Temple's bound for H₆⁵⁺ as a piece of the face-centred cubic lattice

Nuclei 1–6, each of charge 1, are fixed at (0,0,1), (0,1,0), (0,1,2), (1,1,1), (2,1,0) and (2,2,1), in units of 4/√2. An electron in ℝ³, at distances r₁, …, r₆ from them, has H = −½Δ − 1/r₁ − … − 1/r₆ in atomic units. We enclose its ground energy E from a trial function's mean ⟨H⟩ and variance σ².

Bounds are rounded outwards (lower ones down, upper ones up), and gaps come from the printed numbers. Each basis's ⟨H⟩ and Eckart's numerator are rounded up, and ρ and Eckart's denominator down.

The point group is C₁, and no two sites are equivalent. The distances, which the sums use unrounded, are
site | to 1 | to 2 | to 3 | to 4 | to 5 | to 6 | others' charge/distance, summed | ⟨H⟩ in its 1s orbital
1 | 0 | 4 | 4 | 4 | 6.93 | 8 | 1.02 | −1.52
2 | 4 | 0 | 5.66 | 4 | 5.66 | 6.93 | 0.998 | −1.50
3 | 4 | 5.66 | 0 | 4 | 8 | 6.93 | 0.946 | −1.45
4 | 4 | 4 | 4 | 0 | 4 | 4 | 1.25 | −1.75
5 | 6.93 | 5.66 | 8 | 4 | 0 | 4 | 0.946 | −1.45
6 | 8 | 6.93 | 6.93 | 4 | 4 | 0 | 0.914 | −1.41

If ρ is at most the next level, then ⟨(H−E)(H−ρ)⟩ ≥ 0, so E ≥ ⟨H⟩ − σ²/(ρ − ⟨H⟩) once ⟨H⟩ < ρ. Birman–Schwinger with N Sturmian shells on each of the 6 sites and a bounded tail certifies these floors under the first three levels:
N | lowest | second | third | time
2 | −3.56 | −3.56 | −3.56 | 80 ms
4 | −2.07 | −2.04 | −2.02 | 0.2 s
6 | −1.83 | −1.69 | −1.63 | 0.8 s
8 | −1.793 | −1.609 | −1.542 | 5.3 s
So take ρ = −1.61.

As a first trial function u, add up
2e^(−0.8r₁²);
e^(−0.8r₂²);
e^(−0.8r₃²);
3e^(−0.1r₄²) + 10e^(−0.8r₄²);
e^(−0.8r₅²);
e^(−0.8r₆²).
With T = −½Δ and V = T − H, normalized u has ⟨T⟩ = 0.416, ⟨V⟩ = 2.137, ‖Tu‖² = 0.600, 2⟨Tu,Vu⟩ = 2.589 and ⟨V²⟩ = 5.280. So ⟨H⟩ is in [−1.721, −1.720] and σ² = ‖Hu‖² − ⟨H⟩² ≈ 0.600 − 2.589 + 5.280 − 2.960, from unrounded integrals, is at most 0.331, which gives E ≥ −1.721 − 0.331/0.11 ≥ −4.74.

Now give each site Gaussians with exponents 0.02×2.5ʲ, j = 0–31 for s, 1–10 for p, 1–6 for d and 2–4 for f; the interval integrals take 43 s. Temple uses the Ritz vector, and Lehmann's bound is Temple's maximized over the basis, which grows in j or in angular momentum, whichever gives the smaller σ². The split is the percentage of σ² within 0.12 of a site, from 0.12 to 1.2, and beyond 1.2 (uncertified).
basis | size | ⟨H⟩ | σ² ≤ | split | Temple | Lehmann | its gap/(−E)
s, j≤3 | 24 | −1.710 | 0.249 | 35/53/12 | −4.20 | −3.92 | 125%
s, j≤6 | 42 | −1.761 | 0.197 | 82/14/4 | −3.07 | −2.79 | 58%
s, j≤10 | 66 | −1.762 | 0.0474 | 80/4/16 | −2.08 | −2.06 | 17%
s, j≤15 | 96 | −1.7628 | 0.0132 | 31/13/56 | −1.850 | −1.839 | 4.3%
sp, j≤15 | 276 | −1.7718 | 0.00637 | 60/8/32 | −1.812 | −1.808 | 2.0%
sp, j≤20 | 306 | −1.7718 | 0.00309 | 19/16/65 | −1.791 | −1.787 | 0.86%
spd, j≤20 | 486 | −1.77309 | 0.000539 | 76/6/18 | −1.7764 | −1.7761 | 0.17%
spd, j≤25 | 516 | −1.773093 | 0.000184 | 30/16/54 | −1.77423 | −1.77394 | 0.048%
spdf, j≤25 | 642 | −1.773124 | 6.74×10⁻⁵ | 65/11/24 | −1.77354 | −1.77347 | 0.020%
spdf, j≤31 | 678 | −1.773124 | 3.16×10⁻⁵ | 25/23/52 | −1.77332 | −1.77325 | 0.0071%
In the last row Temple's bound is 3.16×10⁻⁵/0.163 ≈ 0.00019 under ⟨H⟩, and beats the Sturmian floor −1.793.

Raising the top exponent from 4.9 to 191 divides σ² by 4.2 and lifts Temple's bound by 0.99, while the unrounded ⟨H⟩ moves by 0.002. A missing cusp costs variance in proportion to (charge × ψ)² at the site. The best ψ has |ψ| = 0.11 at {1}, |ψ| = 0.094 at {2}, |ψ| = 0.066 at {3}, |ψ| = 0.51 at {4}, |ψ| = 0.058 at {5} and |ψ| = 0.047 at {6}, which, counting every site, predicts shares of 4%, 3%, 2%, 89%, 1% and 1% (rounded to total 100%); within 0.12 of the sites, the row s, j≤6 has 3%, 2%, 1%, 92%, 1% and 1% (rounded to total 100%).

Leaving out some of the 678 functions moves the two unrounded bounds as follows:
left out | ⟨H⟩ rises by | Lehmann falls by
j>10 | 7.3×10⁻⁶ | 0.19
exponents up to 0.05 | 6.4×10⁻⁷ | 1.2×10⁻⁵
p | 0.0013 | 0.012
d | 0.00093 | 0.0083
f | 3.1×10⁻⁵ | 0.00047
those on {1} | 0.0024 | 0.0041
those on {2} | 0.0021 | 0.0048
those on {3} | 0.0011 | 0.0035
those on {4} | 0.074 | 0.43
those on {5} | 0.00086 | 0.0026
those on {6} | 0.00058 | 0.0021

The second level's floor from N = 4, −2.04, is under E itself and can't serve as ρ. With ρ = −1.69 from N = 6, Temple's last gap would be 0.00038 in place of 0.00019. Lehmann's method with two levels under ρ = −1.55 gives E ≥ −1.77321. Its floor for the second level, with the second Ritz value, puts that level in [−1.57149, −1.57064], which is [0.20163, 0.20257] above E. By Eckart's inequality, at most (⟨H⟩ − E)/(ρ − E) ≤ 8.6×10⁻⁵/0.163 ≤ 0.00053 of the last Ritz vector's squared norm lies outside the true state. Altogether −1.77321 ≤ E ≤ −1.773124.